Raising a lower bound with many small moment matrices: two C–H σ bonds and one lone pair of the molecule CC1=C(O)N1C

The molecule C₄H₇NO (SMILES CC1=C(O)N1C, with its heavy atoms numbered from the left). Bond lengths in Å: C6–H11 1.10; C6–H13 1.09. We keep 6 electrons in 5 localized RHF/6-31G orbitals, and freeze the other 40. Filled in the mean field: 1 = σ(C6–H11), 2 = σ(C6–H13), 3 = sp(N). Empty: 4 = σ*(C6–H11), 5 = σ*(C6–H13).

Let a_p and b_p remove an up and a down electron from orbital p, and E_pq = a_p†a_q + b_p†b_q. Then H = Σ h_pq E_pq + ½ Σ (pq|rs) (E_pq E_rs − δ_qr E_ps) is defined by these rounded integrals, with h_pq = h_qp and (pq|rs) = (qp|rs) = (rs|pq). Any others are set to zero. That can drop small repulsion integrals, apart from their mean field, which we add to h. With that and the rounding, this H is only a model of the active space. Energies are in millihartree.
h11 = −2627, h22 = −2665, h33 = −2304, h44 = −1778, h55 = −1798, h12 = −137, h13 = 61, h14 = −250, h15 = −44, h23 = −15, h24 = −35, h25 = −234, h34 = 6, h35 = 9, h45 = −16
(11|11) = 683, (11|22) = 406, (11|33) = 241, (11|44) = 628, (11|55) = 414, (22|22) = 683, (22|33) = 261, (22|44) = 415, (22|55) = 632, (33|33) = 773, (33|44) = 255, (33|55) = 260, (44|44) = 626, (44|55) = 422, (55|55) = 633
(12|12) = 18, (14|14) = 156, (15|15) = 21, (24|24) = 21, (25|25) = 158, (34|34) = 10, (45|45) = 21
(11|12) = 20, (11|15) = 7, (11|24) = 28, (11|25) = 96, (11|34) = −29, (11|45) = 6, (22|12) = 20, (22|13) = −8, (22|14) = 95, (22|15) = 29, (22|23) = −10, (22|24) = 8, (22|34) = −10, (22|45) = 7, (33|12) = −6, (33|14) = 38, (33|15) = −7, (33|23) = 5, (33|24) = −11, (33|25) = 30, (33|34) = 59, (33|35) = −9, (33|45) = −13, (44|12) = 13, (44|14) = −10, (44|24) = 20, (44|25) = 101, (44|34) = −27, (55|12) = 13, (55|13) = −9, (55|14) = 101, (55|15) = 21, (55|23) = −9, (55|25) = −12, (55|34) = −10, (55|35) = 5
(12|14) = 7, (12|15) = 17, (12|24) = 17, (12|25) = 8, (12|45) = 15, (13|14) = −13, (14|25) = 41, (14|34) = 6, (14|45) = −5, (15|24) = 15, (15|25) = −5, (15|45) = 18, (24|45) = 18, (25|45) = −5

E₀ is the lowest energy of this finite-basis H for 6 electrons with total spin 0. ⟨H⟩ is linear in the moments γ_pq = ⟨E_pq⟩ and Γ(pq|rs) = ⟨E_pq E_rs⟩ − δ_qr γ_ps, the spin-free one- and two-electron reduced density matrices (RDMs). As H is real, we can take the state to be real, with γ_pq = γ_qp and Γ(pq|rs) = Γ(rs|pq) = Γ(qp|sr). Minimizing ⟨H⟩ over all values of the moments that meet a chosen set of necessary conditions is a semidefinite program, and gives a lower bound (the variational 2-RDM method, or bootstrap).

Our operators are the excitations E_pq, the triplet excitations M_pq = √6 b_p†a_q, the singlet pairs S_pq = b_q a_p + b_p a_q, the triplet pairs T_pq = √6 a_q a_p, the hole pairs S† and T†, and c_p = √2 a_p and c†. The square roots only clear fractions. Averaging a state over all directions of its spin leaves γ and Γ unchanged, so we always do so, for trial states too. Then γ and Γ determine the averages of our operators' products, through ⟨a_p†a_q⟩ = γ_pq/2, ⟨a_p†b_r†b_s a_q⟩ = [2Γ(pq|rs) + Γ(ps|rq)]/6 and ⟨a_p†a_r†a_s a_q⟩ = [Γ(pq|rs) − Γ(ps|rq)]/6, and the same with a and b exchanged.

The N-representability conditions that we impose are:
- Sum rules, two for the number of electrons and one for the total spin: Σ γ_pp = 6, Σ_r Γ(pq|rr) = 5γ_pq and Σ_r Γ(pr|rq) = −γ_pq.
- The square O†O has ⟨O†O⟩ ≥ 0 for every real combination O of the operators in a chosen basis, so that their moment matrix ⟨A†B⟩ is positive semidefinite. It has a block for each type of operator, and the constant 1 counts as type E. Complete blocks give the P (S, T), Q (S†, T†) and G (E, M) conditions.

For a cubic operator O, the three-body terms cancel in the anticommutator {O†, O} = O†O + OO†, which we take as its square. So ⟨{O†, O}⟩ ≥ 0 is one more condition on the same moments (Erdahl). Cubic operators in the basis get blocks of their own, with entries ⟨{A†, B}⟩. The blocks Ec and Ma hold the products E_pq c_r (spin 1/2) and M_pq a_r (spin 3/2), and if complete they give the T2 condition. Sc and Ta hold S_pq c_r (spin 1/2) and T_pq a_r (spin 3/2), and give T1. Not all are independent, as S_pq c_r + S_qr c_p + S_rp c_q = 0.

This H is small enough to diagonalize, so we do that first. To make a trial state, we take the main kets of the exact lowest state, and optimize and round their amplitudes. This trial state, which we don't normalize, gives an upper bound. In its kets, pq creates the singlet pair a_p†b_q† + a_q†b_p†, and pp creates a_p†b_p†.
ψ = 1000|11 22 33⟩ − 92|11 33 55⟩ − 90|22 33 44⟩ + 12|12 33 45⟩ − 9|22 33 55⟩ + 9|33 44 55⟩ − 8|11 33 44⟩ − 8|12 33 55⟩ − 8|14 25 33⟩ + 6|13 22 44⟩ − 5|12 33 44⟩ − 4|11 22 44⟩ − 2|11 23 55⟩ − 2|11 25 33⟩
Its energy is U ≈ −9488.554, and its correlation energy, counted from its first ket, is 32. The orbitals hold 1.98, 1.98, 2.00, 0.02 and 0.02 electrons. By the gap we mean U minus the lower bound, and by a gain or loss a rise or fall of the lower bound. We also use E₀ to judge our progress and decide when to stop.

We start with every linear and quadratic operator in the basis. The bound is then −9489.657.

Small matrices are cheaper than large ones, so instead of enlarging that basis we now choose small sets of operators of one type, and require each set's own moment matrix to be positive semidefinite. Sets may overlap. A step can start a new set, extend one, or merge two, and its cost is the number of new entries below the diagonal. At each step we look for moves that would rule out the current minimizer, and shortlist them by cheap estimates that use ψ. We try each candidate by solving again, and keep the one that gains most for its cost. Those that we show or work through are picked afterwards: the best of each sort of move, and a random sample of the others. Choices are made before rounding, and ties or very near ties are broken arbitrarily. Gains, losses and computed bounds follow from the rounded gaps, so a very small gain or loss shows as zero. Moments, matrix entries, weights and other diagnostics are each rounded from unrounded values, so they can disagree in the last digits, or show as zero when small. Numbers are computed in floating point unless they are called proved. Proved bounds are rounded outwards, and the windows between them come from the printed numbers, as do percentages. By the minimizer we mean the optimal moments, taken near their analytic centre if they aren't unique.

Step 1, showing only what we keep:
step | gap | choice | cost | gain
1 | 1.103 | start {S45c2, S55c1} | 1 | 0.337

Step 2. The gap is 0.766. We try 23 candidates, and show 4.
The minimizer has Γ(12|12) = 0.0059 (0.0030 in ψ; coefficient 18 in ⟨H⟩, counting every term with this moment). For A = E24c1 and B = E12c4,
⟨{A†, A}⟩ = 2γ22 − Γ(11|22) + Γ(11|44) + 2Γ(24|42) = −0.0012
⟨{A†, B}⟩ = −Γ(12|12) = −0.006, ⟨{B†, B}⟩ = 2γ11 − Γ(11|44) + 2Γ(12|21) + Γ(22|44) = 0.07
So O = A + 0.1B has ⟨{O†, O}⟩ = −0.0017, against 0.00090 in ψ.
candidate | a violated O | ⟨{O†, O}⟩ | in ψ | cost | gain
start {E12c4, E24c1} | E24c1 + 0.1 E12c4 | −0.0017 | 0.00090 | 1 | 0.106
start {E15c4, E51c4} | E51c4 + 0.02 E15c4 | −0.0021 | 0.0013 | 1 | 0.178
start {M22a5, M44a5} | M44a5 − 0.9 M22a5 | −0.0044 | 0.00054 | 1 | 0.094
start {S44c2, S55c2} | S55c2 − 0.2 S44c2 | −0.0036 | 0.0020 | 1 | 0.159
We start {E15c4, E51c4}.

The dual solution is a certificate: it writes ⟨H⟩ as the bound plus nonnegative terms, such as weighted squares. A term's slack is its value in ψ, so the slacks add up to the gap and show where the bound, or ψ, falls short. In a tight certificate, an operator's square can therefore have a large weight only if the operator nearly annihilates ψ. A certificate's split into squares isn't unique, so squares that we quote in different places can come from different splits.

Step 3. The gap is 0.588. We try 20 candidates, and show 4.
Slack in each block or other part of the certificate, leaving out any that rounds to zero: E 0.25, M 0.06, S 0.10, S† 0.03, T† 0.01, Ec 0.13, Sc 0.01.
Terms with most slack, taking at most one from each block: the square of E22 + E55 + 0.67 E14 − 0.87 + … with weight 70 has 0.14; the square of E51c4 + … with weight 138 has 0.12; the square of S44 + 0.09 S11 + 0.09 S55 + 0.08 S25 + … with weight 157 has 0.07.
candidate | a violated O | ⟨{O†, O}⟩ | in ψ | cost | gain
start {M21a2, M41a4} | M21a2 − 0.8 M41a4 | −0.0025 | 0.00008 | 1 | 0.025
start {M41a4, M42a5, M52a4} | M42a5 − 0.7 M41a4 + 0.3 M52a4 | −0.0036 | 0.0016 | 3 | 0.284
start {S15c4, S24c1} | S24c1 − 0.8 S15c4 | −0.0020 | 0.00048 | 1 | 0.054
start {S44c2, S55c2} | S55c2 − 0.2 S44c2 | −0.0023 | 0.0020 | 1 | 0.060
We start {M41a4, M42a5, M52a4}.

Step 4. The gap is 0.304. We try 19 candidates, and show 5.
Slack by part: E 0.158, M 0.022, S 0.019, S† 0.014, T† 0.031, Ec 0.007, Ma 0.049, Sc 0.004.
Terms with most slack: the square of E25 − 0.91 E14 − 0.63 E55 + 0.83 + … with weight 176 has 0.09; the square of M41a4 − 0.91 M42a5 − 0.24 M52a4 with weight 121 has 0.05; the square of T14† + 0.87 T25† + 0.1 T24† + 0.09 T35† + … with weight 130 has 0.030.
The minimizer has Γ(44|55) = 0.0028 (0.0015 in ψ) and Γ(55|55) = 0.0176 (0.0172 in ψ). For A = M54a5 and B = M21a5,
⟨{A†, A}⟩ = 3γ55 − Γ(44|55) − 2Γ(45|54) − 3Γ(55|55) = −0.0002
⟨{A†, B}⟩ = −Γ(12|54) − 2Γ(14|52) = −0.0080, ⟨{B†, B}⟩ = 3γ22 − 2Γ(11|22) + Γ(11|55) − Γ(12|21) − Γ(15|51) − 2Γ(22|55) − Γ(25|52) = 0.10
So O = A + 0.1B has ⟨{O†, O}⟩ = −0.00080, against 0.000040 in ψ.
candidate | a violated O | ⟨{O†, O}⟩ | in ψ | cost | gain
add S15c4 to {S45c2, S55c1} | S15c4 | −0.00082 | 0.000063 | 2 | 0.027
start {M11a2, M52a5} | M11a2 + 0.7 M52a5 | −0.0020 | 0.00021 | 1 | 0.030
start {M21a5, M54a5} | M54a5 + 0.1 M21a5 | −0.00080 | 0.000040 | 1 | 0.039
start {M22a4, M54a5} | M54a5 − 0.3 M22a4 | −0.00074 | 0.00011 | 1 | 0.032
start {S15c2, S25c1} | S15c2 − 0.3 S25c1 | −0.0013 | 0.00020 | 1 | 0.029
We start {M21a5, M54a5}.

Step 5. The gap is 0.265. We try 18 candidates, and show 5.
The minimizer has γ55 = 0.01876 (0.01841 in ψ) and Γ(12|45) = −0.0015 (−0.0011 in ψ; coefficient 30 in ⟨H⟩). For A = S22c5 and B = S14c2,
⟨{A†, A}⟩ = 8 − 8γ22 − 4γ55 + 4Γ(22|22) + 4Γ(22|55) = 0.0008
⟨{A†, B}⟩ = −2Γ(12|45) − 2Γ(15|42) = 0.0031, ⟨{B†, B}⟩ = 4 − 2γ11 − 2γ22 − 2γ44 + Γ(11|22) + 2Γ(11|44) + 2Γ(14|41) + Γ(22|44) = 0.0036
So O = A − 0.6B has ⟨{O†, O}⟩ = −0.0016, against 0.00014 in ψ.
candidate | a violated O | ⟨{O†, O}⟩ | in ψ | cost | gain
add M12a5 to {M21a5, M54a5} | M12a5 − M54a5 | −0.0018 | 0.00003 | 2 | 0.012
start {M11a5, M21a4} | M21a4 − 0.4 M11a5 | −0.00086 | 0.00012 | 1 | 0.013
start {M12a5, M22a4, M54a5} | M12a5 − 0.6 M54a5 − 0.3 M22a4 | −0.0015 | 0.00013 | 3 | 0.012
start {M12a5, M54a5} | M12a5 − M54a5 | −0.0018 | 0.00003 | 1 | 0.011
start {S14c2, S22c5} | S22c5 − 0.6 S14c2 | −0.0016 | 0.00014 | 1 | 0.013
We start {M11a5, M21a4}.

Step 6. The gap is 0.252. We try 19 candidates, and show 6.
The minimizer has Γ(12|15) = −0.00032 (−0.00004 in ψ; coefficient 34 in ⟨H⟩) and Γ(12|54) = −0.0126 (−0.0114 in ψ; coefficient 30 in ⟨H⟩). For A = M51a5, B = M12a5 and C = M52a4,
⟨{A†, A}⟩ = 3γ55 − Γ(11|55) − 2Γ(15|51) − 3Γ(55|55) = 0.0054
⟨{A†, B}⟩ = −3Γ(12|15) = 0.00095, ⟨{B†, B}⟩ = 3γ11 − 2Γ(11|22) − 2Γ(11|55) − Γ(12|21) − Γ(15|51) + Γ(22|55) − Γ(25|52) = 0.0009
⟨{A†, C}⟩ = Γ(12|54) − Γ(14|52) = −0.0230, ⟨{B†, C}⟩ = −3Γ(15|45) = 0.0005, ⟨{C†, C}⟩ = 3γ55 + Γ(22|44) − 2Γ(22|55) − Γ(24|42) − Γ(25|52) − 2Γ(44|55) − Γ(45|54) = 0.098
So O = A − 0.7B + 0.2C has ⟨{O†, O}⟩ = −0.00091, against 0.00038 in ψ.
candidate | a violated O | ⟨{O†, O}⟩ | in ψ | cost | gain
add S11c4 to {S45c2, S55c1} | S45c2 − 0.5 S11c4 + 0.2 S55c1 | −0.00046 | 0.00037 | 2 | 0.007
add S11c5 to {S45c2, S55c1} | S45c2 + 0.2 S55c1 − 0.02 S11c5 | −0.000051 | 0.00018 | 2 | 0.004
start {M12a5, M51a5, M52a4} | M51a5 − 0.7 M12a5 + 0.2 M52a4 | −0.00091 | 0.00038 | 3 | 0.007
start {M41a5, M42a4} | M42a4 + 0.23 M41a5 | −0.00011 | 0.000054 | 1 | 0.003
start {S11c4, S25c4, S55c1} | S25c4 + 0.7 S11c4 − 0.2 S55c1 | −0.0011 | 0.00077 | 3 | 0.006
start {S11c5, S22c5} | S22c5 − 0.1 S11c5 | −0.00014 | 0.000009 | 1 | 0.001
We add S11c4 to {S45c2, S55c1}.

Step 7. The gap is 0.245. We try 19 candidates, and show 7.
The minimizer has Γ(44|55) = 0.0023 (0.0015 in ψ) and Γ(14|55) = −0.0004 (0.0001 in ψ; coefficient 202 in ⟨H⟩). For A = M54a5, B = M41a4, C = M52a4 and D = M21a5,
⟨{A†, A}⟩ = 3γ55 − Γ(44|55) − 2Γ(45|54) − 3Γ(55|55) = 0.00071
⟨{A†, B}⟩ = Γ(14|55) + 2Γ(15|54) = −0.00030, ⟨{B†, B}⟩ = 3γ44 − Γ(11|44) − 2Γ(14|41) − 3Γ(44|44) = 0.00221
⟨{A†, C}⟩ = Γ(24|45) − Γ(25|44) + 3Γ(25|55) = 0.0021, ⟨{B†, C}⟩ = −2Γ(12|54) − Γ(14|52) = 0.0146, ⟨{C†, C}⟩ = 3γ55 + Γ(22|44) − 2Γ(22|55) − Γ(24|42) − Γ(25|52) − 2Γ(44|55) − Γ(45|54) = 0.098
⟨{A†, D}⟩ = −Γ(12|54) − 2Γ(14|52) = −0.0083, ⟨{B†, D}⟩ = −2Γ(24|45) − Γ(25|44) = 0.0005, ⟨{C†, D}⟩ = 0, ⟨{D†, D}⟩ = 3γ22 − 2Γ(11|22) + Γ(11|55) − Γ(12|21) − Γ(15|51) − 2Γ(22|55) − Γ(25|52) = 0.098
So O = A + 0.9B − 0.16C + 0.1D has ⟨{O†, O}⟩ = −0.0010, against 0.00014 in ψ.
candidate | a violated O | ⟨{O†, O}⟩ | in ψ | cost | gain
merge {M41a4, M42a5, M52a4} and {M21a5, M54a5} | M54a5 + 0.9 M41a4 − 0.16 M52a4 + 0.1 M21a5 | −0.0010 | 0.00014 | 6 | 0.010
add M12a4 to {M41a4, M42a5, M52a4} | M41a4 − 0.15 M52a4 − 0.04 M12a4 | −0.00011 | 0.00021 | 3 | 0.010
add M41a2 to {M41a4, M42a5, M52a4} | M41a4 − 0.15 M52a4 + 0.005 M41a2 | −0.00011 | 0.00020 | 3 | 0.008
start {M11a4, M51a5, M52a4, M54a5} | M51a5 − 0.9 M54a5 − 0.4 M11a4 + 0.2 M52a4 | −0.0013 | 0.00029 | 6 | 0.005
start {M12a5, M21a5} | M12a5 + 0.1 M21a5 | −0.00017 | 0.000008 | 1 | 0.001
start {M41a5, M42a4} | M42a4 + 0.23 M41a5 | −0.00010 | 0.000054 | 1 | 0.002
start {M51a5, M52a4, M54a5} | M51a5 − 0.7 M54a5 + 0.25 M52a4 | −0.00080 | 0.00038 | 3 | 0.005
We add M12a4 to {M41a4, M42a5, M52a4}.

Step 8. The gap is 0.235. We try 19 candidates, and show 5.
The minimizer has γ14 = 0.0015 (0.0001 in ψ; coefficient −500 in ⟨H⟩) and Γ(12|24) = −0.0016 (−0.0001 in ψ; coefficient 34 in ⟨H⟩). For A = M12a5, B = M42a5 and C = M21a5,
⟨{A†, A}⟩ = 3γ11 − 2Γ(11|22) − 2Γ(11|55) − Γ(12|21) − Γ(15|51) + Γ(22|55) − Γ(25|52) = 0.00078
⟨{A†, B}⟩ = 3γ14 − Γ(12|24) − 2Γ(14|22) − 2Γ(14|55) − Γ(15|54) = 0.00041, ⟨{B†, B}⟩ = 3γ44 − 2Γ(22|44) + Γ(22|55) − Γ(24|42) − Γ(25|52) − 2Γ(44|55) − Γ(45|54) = 0.0011
⟨{A†, C}⟩ = −3Γ(12|12) = −0.0096, ⟨{B†, C}⟩ = −3Γ(12|42) = 0.0004, ⟨{C†, C}⟩ = 3γ22 − 2Γ(11|22) + Γ(11|55) − Γ(12|21) − Γ(15|51) − 2Γ(22|55) − Γ(25|52) = 0.098
So O = A − 0.3B + 0.1C has ⟨{O†, O}⟩ = −0.00033, against 0.00013 in ψ.
candidate | a violated O | ⟨{O†, O}⟩ | in ψ | cost | gain
add M12a5 to {M12a4, M41a4, M42a5, M52a4} | M42a5 − 0.5 M12a5 + 0.1 M52a4 | −0.00013 | 0.00069 | 4 | 0.011
start {M11a4, M51a5, M52a4, M54a5} | M51a5 − 0.9 M54a5 − 0.4 M11a4 + 0.3 M52a4 | −0.0014 | 0.00074 | 6 | 0.005
start {M12a5, M21a5, M42a5} | M12a5 − 0.3 M42a5 + 0.1 M21a5 | −0.00033 | 0.00013 | 3 | 0.005
start {M12a5, M21a5, M42a5, M51a5} | M12a5 − 0.6 M42a5 + 0.3 M51a5 + 0.1 M21a5 | −0.00066 | 0.00022 | 6 | 0.014
start {S11c5, S22c5, S55c2} | S22c5 + 0.4 S55c2 − 0.1 S11c5 | −0.00057 | 0.00030 | 3 | 0.009
We start {S11c5, S22c5, S55c2}.

Step 9. The gap is 0.226. We try 20 candidates, and show 5.
Slack by part: E 0.116, M 0.011, S 0.019, S† 0.011, T† 0.020, Ma 0.036, Sc 0.013.
The minimizer has γ25 = −0.0043 (−0.0036 in ψ; coefficient −468 in ⟨H⟩) and γ55 = 0.01869 (0.01841 in ψ). For A = S22c5, B = S55c2, C = S11c5 and D = S22c1,
⟨{A†, A}⟩ = 8 − 8γ22 − 4γ55 + 4Γ(22|22) + 4Γ(22|55) = 0.00131
⟨{A†, B}⟩ = 4γ25 − 4Γ(22|25) − 4Γ(25|55) = −0.00054, ⟨{B†, B}⟩ = 8 − 4γ22 − 8γ55 + 4Γ(22|55) + 4Γ(55|55) = 0.00133
⟨{A†, C}⟩ = 4Γ(12|12) = 0.01184, ⟨{B†, C}⟩ = −4Γ(12|15) = 0.0000, ⟨{C†, C}⟩ = 8 − 8γ11 − 4γ55 + 4Γ(11|11) + 4Γ(11|55) = 0.130
⟨{A†, D}⟩ = −4γ15 + 4Γ(15|22) = −0.003, ⟨{B†, D}⟩ = −4Γ(15|25) = −0.070, ⟨{C†, D}⟩ = −4Γ(12|52) = 0.00, ⟨{D†, D}⟩ = 8 − 4γ11 − 8γ22 + 4Γ(11|22) + 4Γ(22|22) = 7.86
So O = A + 0.7B − 0.1C + 0.006D has ⟨{O†, O}⟩ = −0.00020, against 0.00066 in ψ.
candidate | a violated O | ⟨{O†, O}⟩ | in ψ | cost | gain
add S15c4 to {S11c5, S22c5, S55c2} | S15c4 − S22c5 + 0.1 S11c5 | −0.00060 | 0.000078 | 3 | 0.005
add S22c1 to {S11c5, S22c5, S55c2} | S22c5 + 0.7 S55c2 − 0.1 S11c5 + 0.006 S22c1 | −0.00020 | 0.00066 | 3 | 0.005
add S44c2 to {S11c5, S22c5, S55c2} | S55c2 + 0.9 S22c5 − 0.1 S11c5 − 0.1 S44c2 | −0.00068 | 0.00066 | 3 | 0.015
start {M21a4, M44a5} | M44a5 + 0.8 M21a4 | −0.00029 | 0.000019 | 1 | 0.003
start {M51a5, M52a4, M52a5} | M51a5 + 0.24 M52a4 − 0.2 M52a5 | −0.00017 | 0.00017 | 3 | 0.003
We add S44c2 to {S11c5, S22c5, S55c2}.

Step 10. The gap is 0.211. We try 20 candidates, and show 7.
Terms with most slack: the square of E14 − 0.38 E11 − 0.38 E44 + 0.62 + … with weight 314 has 0.06; the square of M41a4 − 0.59 M42a5 − 0.2 M52a4 + … with weight 144 has 0.028; the square of T25† + 0.97 T14† + 0.09 T35† + 0.09 T24† + … with weight 79 has 0.016.
The minimizer has γ44 = 0.0180 (0.0177 in ψ) and γ55 = 0.01869 (0.01841 in ψ). For A = S14c5 and B = S44c2,
⟨{A†, A}⟩ = 4 − 2γ11 − 2γ44 − 2γ55 + 2Γ(11|44) + Γ(11|55) + 2Γ(14|41) + Γ(44|55) = 0.00311
⟨{A†, B}⟩ = 2Γ(14|52) = 0.02079, ⟨{B†, B}⟩ = 8 − 4γ22 − 8γ44 + 4Γ(22|44) + 4Γ(44|44) = 0.130
So O = A − 0.16B has ⟨{O†, O}⟩ = −0.00021, against 0.000043 in ψ.
candidate | a violated O | ⟨{O†, O}⟩ | in ψ | cost | gain
add M21a2 to {M21a5, M54a5} | M54a5 − 0.3 M21a2 + 0.1 M21a5 | −0.000048 | 0.000047 | 2 | 0.003
add M24a5 to {M21a5, M54a5} | M54a5 + 0.09 M21a5 + 0.003 M24a5 | −0.000041 | 0.0000083 | 2 | 0.002
add S22c1 to {S11c5, S22c5, S44c2, S55c2} | S55c2 − 0.1 S44c2 + 0.01 S22c1 | −0.00031 | 0.00024 | 4 | 0.019
add S45c2 to {S11c5, S22c5, S44c2, S55c2} | S22c5 + 0.9 S55c2 + 0.3 S45c2 − 0.1 S11c5 − 0.1 S44c2 | −0.00049 | 0.00068 | 4 | 0.008
start {M51a5, M52a4, M54a5} | M51a5 − 0.6 M54a5 + 0.25 M52a4 | −0.00079 | 0.00030 | 3 | 0.005
start {S14c5, S44c2} | S14c5 − 0.16 S44c2 | −0.00021 | 0.000043 | 1 | 0.004
start {S15c2, S45c2, S55c1} | S45c2 + 0.8 S15c2 + 0.2 S55c1 | −0.00084 | 0.00029 | 3 | 0.002
We add S22c1 to {S11c5, S22c5, S44c2, S55c2}.

Step 11. The gap is 0.192. We try 19 candidates, and show 7.
The minimizer has Γ(11|24) = −0.006 (0.000 in ψ; coefficient 56 in ⟨H⟩). For A = M21a4, B = M41a4, C = M12a4 and D = M52a4,
⟨{A†, A}⟩ = 3γ22 − 2Γ(11|22) + Γ(11|44) − Γ(12|21) − Γ(14|41) − 2Γ(22|44) − Γ(24|42) = 0.00078
⟨{A†, B}⟩ = 3γ24 − 2Γ(11|24) − Γ(12|41) − 3Γ(24|44) = 0.00041, ⟨{B†, B}⟩ = 3γ44 − Γ(11|44) − 2Γ(14|41) − 3Γ(44|44) = 0.00211
⟨{A†, C}⟩ = −3Γ(12|12) = −0.0089, ⟨{B†, C}⟩ = −3Γ(12|14) = 0.0018, ⟨{C†, C}⟩ = 3γ11 − 2Γ(11|22) − 2Γ(11|44) − Γ(12|21) − Γ(14|41) + Γ(22|44) − Γ(24|42) = 0.098
⟨{A†, D}⟩ = −3Γ(12|52) = −0.0003, ⟨{B†, D}⟩ = −2Γ(12|54) − Γ(14|52) = 0.0141, ⟨{C†, D}⟩ = 3γ15 − Γ(12|25) − Γ(14|45) − 2Γ(15|22) − 2Γ(15|44) = 0.000, ⟨{D†, D}⟩ = 3γ55 + Γ(22|44) − 2Γ(22|55) − Γ(24|42) − Γ(25|52) − 2Γ(44|55) − Γ(45|54) = 0.098
So O = A − 0.9B + 0.1C + 0.1D has ⟨{O†, O}⟩ = −0.0010, against 0.00005 in ψ.
candidate | a violated O | ⟨{O†, O}⟩ | in ψ | cost | gain
add M21a2 to {M21a5, M54a5} | M54a5 − 0.3 M21a2 + 0.1 M21a5 | −0.000070 | 0.000047 | 2 | 0.005
add M52a4 to {M21a5, M54a5} | M54a5 + 0.1 M21a5 − 0.03 M52a4 | −0.000075 | 0.000064 | 2 | 0.007
add M21a4 to {M12a4, M41a4, M42a5, M52a4} | M21a4 − 0.9 M41a4 + 0.1 M12a4 + 0.1 M52a4 | −0.0010 | 0.00005 | 4 | 0.005
add S14c5 to {S11c5, S22c1, S22c5, S44c2, S55c2} | S14c5 + 0.8 S22c5 − 0.16 S44c2 − 0.1 S11c5 | −0.00093 | 0.00012 | 5 | 0.008
start {M41a5, M52a5} | M52a5 − 0.14 M41a5 | −0.00010 | 0.000023 | 1 | 0.003
start {S15c2, S45c2, S55c1} | S45c2 + 0.9 S15c2 + 0.2 S55c1 | −0.0012 | 0.00033 | 3 | 0.003
start {S44c2, S45c1} | S45c1 + 0.2 S44c2 | −0.00011 | 0.00013 | 1 | 0.007
We start {S44c2, S45c1}.

Step 12. The gap is 0.185. We try 19 candidates, and show 5.
candidate | a violated O | ⟨{O†, O}⟩ | in ψ | cost | gain
add M52a4 to {M21a5, M54a5} | M54a5 + 0.1 M21a5 − 0.03 M52a4 | −0.000064 | 0.000064 | 2 | 0.005
add M44a5 to {M11a5, M21a4} | M21a4 + M44a5 | −0.00035 | 0.000006 | 2 | 0.002
start {M12a5, M54a5} | M54a5 − 0.9 M12a5 | −0.00037 | 0.000027 | 1 | 0.002
start {M21a4, M44a5} | M21a4 + M44a5 | −0.00035 | 0.000006 | 1 | 0.002
start {S14c2, S22c5, S24c5} | S22c5 − 0.9 S24c5 − 0.6 S14c2 | −0.0012 | 0.00023 | 3 | 0.002
We add M52a4 to {M21a5, M54a5}.

Steps 13 to 18, showing only what we keep:
step | gap | choice | cost | gain
13 | 0.180 | add S55c1 to {S11c5, S22c1, S22c5, S44c2, S55c2} | 5 | 0.013
14 | 0.167 | start {M21a4, M44a5} | 1 | 0.003
15 | 0.164 | add M51a5 to {M12a4, M41a4, M42a5, M52a4} | 4 | 0.008
16 | 0.156 | add M51a5 to {M21a4, M44a5} | 2 | 0.003
17 | 0.153 | add S24c1 to {S44c2, S45c1} | 2 | 0.004
18 | 0.149 | add S15c2 to {S11c4, S45c2, S55c1} | 3 | 0.004

We stop here to keep the program small. We end with 8 sets and 42 entries, for which the bound is −9488.699 and the gap is 0.145:
set | loss if removed
E15c4, E51c4 | 0.000
M11a5, M21a4 | 0.000
M21a5, M52a4, M54a5 | 0.023
M12a4, M41a4, M42a5, M51a5, M52a4 | 0.058
M21a4, M44a5, M51a5 | 0.013
S11c5, S22c1, S22c5, S44c2, S55c1, S55c2 | 0.058
S24c1, S44c2, S45c1 | 0.007
S11c4, S15c2, S45c2, S55c1 | 0.004
Merging all the sets of each type would take 101 entries and leave a gap of 0.123.

Completing every cubic block would leave a gap of 0.021.

The sum-of-squares certificate for the conditions that we chose, rounded to rational numbers and verified in exact arithmetic, proves E₀ ≥ −9488.699. These are some of its main squares:
weight | operator | slack
393 | E14 + 0.22 E25 − 0.16 E44 + 0.24 + … | 0.037
158 | S44 + 0.23 S55 + 0.09 S11 − 0.06 S45 + … | 0.003
90 | M25 + 0.34 M14 − 0.2 M22 − 0.19 M11 + … | 0.007
89 | S55c2 + 0.41 S22c5 − 0.09 S44c2 + 0.04 S55c1 + … | 0.005
78 | M41a4 − 0.67 M51a5 − 0.37 M42a5 − 0.33 M52a4 + … | 0.010
47 | S45c1 + 0.23 S24c1 + 0.18 S44c2 | 0.004
To see why S44 and S11 go together, note that S44|22 33 44⟩ = S11|11 22 33⟩. These kets have amplitudes −90 and 1000 in ψ, so they cancel in S44 + 0.09 S11. Its square averages to 0.00080 in ψ, against 0.033 for S44 alone.
Since M42a5 takes an electron from the nearly empty σ*(C6–H13), and its adjoint takes an electron from the nearly empty σ*(C6–H11), both nearly annihilate ψ, and its square averages to only 0.0014 there.
Since S45c1 takes an electron from the nearly empty σ*(C6–H11), and its adjoint puts an electron into the nearly full σ(C6–H11), both nearly annihilate ψ, and its square averages to only 0.0040 there.

With the trial state, we have proved −9488.699 ≤ E₀ ≤ −9488.553, a window of 0.146, or 0.46% of ψ's correlation energy. Our earlier diagonalization gave E₀ ≈ −9488.574, so the lower bound is off by 0.125 and the upper by 0.021.